Seven quantum particles joined as a network of 10 bonds: bounds from springs

Seven distinguishable particles of mass 1, except that numbers 2 and 4 have mass 10, move in the one-dimensional continuum at zero total momentum. They are bonded along 12, 13, 14, 15, 16, 23, 24, 34, 37, 56, and H = Σpᵢ²/2mᵢ + Σ_bonds v(r), with ħ = 1. Bound the ground-state energy E for v = ln r and v = r⁴.

Bounds are rounded outwards (lower ones down, upper ones up), and the constants in their formulas in the safe direction. Percentages come from the printed numbers.

If the kinetic energy is at least Σap², with each p conjugate to its bond, then E is at least the sum of the lowest levels e(a) of ap² + v. The naive split divides each particle's 1/2m equally among its bonds. Any springs kr²/2 on the bonds give a split that wastes nothing: if their ground state has ⟨r²⟩ = (1/2)D on a bond, then a = kD²/2 and p = Σₗ⟨rₗ·r⟩pₗ/⟨r²⟩ (optimized Hall–Post). In the tables D, a and e are rounded down in turn, and sums count each bond of a row. For k = 1 the normal modes' z = ω² solve (5z − 2)(z − 3)(5z⁴ − 56z³ + 184z² − 175z + 50) = 0, and are 0.400, 0.583, 0.735, 3, 3.91, 5.97, so Σω = ΣD ≈ 8.406.
bonds | naive a | D | a
12, 14 | 1/10 + 1/60 = 7/60 | 0.63404 | 0.20100
13 | 1/10 + 1/8 = 9/40 | 0.92702 | 0.42968
15, 16 | 1/10 + 1/4 = 7/20 | 1.06319 | 0.56518
23, 34 | 1/60 + 1/8 = 17/120 | 0.66249 | 0.21944
24 | 1/60 + 1/60 = 1/30 | 0.31622 | 0.04999
37 | 1/8 + 1/2 = 5/8 | 1.28889 | 0.83061
56 | 1/4 + 1/4 = 1/2 | 1.15470 | 0.66666

For v = ln r, scaling gives e(a) ≥ −0.529838 + (ln a)/2. The best springs obey k ∝ 1/D, solved by iteration (0.06 s) and rounded.
bond | naive e | e at k = 1 | tuned k | D | a | e
12 (×2) | −1.6041 | −1.3321 | 0.34 | 1.1361 | 0.2194 | −1.2883
13 | −1.2757 | −0.9522 | 0.21 | 1.8400 | 0.3554 | −1.0471
15 (×2) | −1.0548 | −0.8152 | 0.14 | 2.7750 | 0.5390 | −0.8389
23 (×2) | −1.5070 | −1.2882 | 0.32 | 1.2028 | 0.2314 | −1.2617
24 | −2.2305 | −2.0279 | 1 | 0.3877 | 0.0751 | −1.8244
37 | −0.7649 | −0.6227 | 0.1 | 3.8749 | 0.7507 | −0.6733
56 | −0.8765 | −0.7326 | 0.12 | 3.2444 | 0.6315 | −0.7597
Summing over bonds gives E ≥ −13.4794 (naive), −11.2064 (k = 1) and −11.0823 (tuned k). Parabolas α + 26.7 kr²/2 that touch v lie above it, so envelope theory gives Σα + (1/2)Σω ≤ −14.2472 + 1.9353 × √26.7, and E ≤ −4.2471. A Gaussian with variances sD has ⟨H⟩ ≤ 0.48381/s + 5 ln s − 3.9218, so E ≤ −10.5993 at s = 0.0968. Write it as exp(−ρ²/4s). Any function of this hyperradius ρ sees at most −0.32254∇² + 10 ln ρ − 12.001 in 6 dimensions, the operator that reproduces those terms, so E ≤ −10.7278.
Thus −11.0823 ≤ E ≤ −10.7278. Relative to ⟨T⟩ = 5, the three splits fall short by 55%, 9.6% and 7.1%, and the envelope misses by 130%. Tuning the springs closes 26% of the gap left at k = 1.

For v = r⁴, scaling gives e(a) ≥ 1.06036 a^(2/3). The best springs obey k ∝ D, solved by iteration (0.05 s) and rounded.
bond | naive e | e at k = 1 | tuned k | D | a | e
12 (×2) | 0.2531 | 0.3638 | 0.6 | 0.79247 | 0.18840 | 0.3484
13 | 0.3922 | 0.6037 | 0.82 | 1.08112 | 0.47921 | 0.6493
15 (×2) | 0.5266 | 0.7248 | 0.87 | 1.14650 | 0.57179 | 0.7304
23 (×2) | 0.2881 | 0.3857 | 0.63 | 0.81833 | 0.21094 | 0.3757
24 | 0.1098 | 0.1438 | 0.35 | 0.45525 | 0.03626 | 0.1161
37 | 0.7751 | 0.9369 | 1 | 1.30990 | 0.85791 | 0.9573
56 | 0.6679 | 0.8092 | 0.93 | 1.21045 | 0.68131 | 0.8210
Summing over bonds gives E ≥ 4.0806 (naive), 5.4422 (k = 1) and 5.4527 (tuned k). Parabolas α + 1.9 kr²/2 that touch v lie below it, so envelope theory gives Σα + (1/2)Σω ≥ −1.2833 + 3.7292 × √1.9, and E ≥ 3.8570. A Gaussian with variances sD has ⟨H⟩ ≤ 0.93231/s + 29.345 s², so E ≤ 5.5632 at s = 0.251. Functions of its hyperradius see at most −0.62154∇² + 0.61136 ρ⁴ in 6 dimensions, so E ≤ 5.5187.
Thus 5.4527 ≤ E ≤ 5.5187. Relative to the best upper bound, the three splits fall short by 26%, 1.4% and 1.2%, and the envelope misses by 30%. Tuning the springs closes 14% of the gap left at k = 1.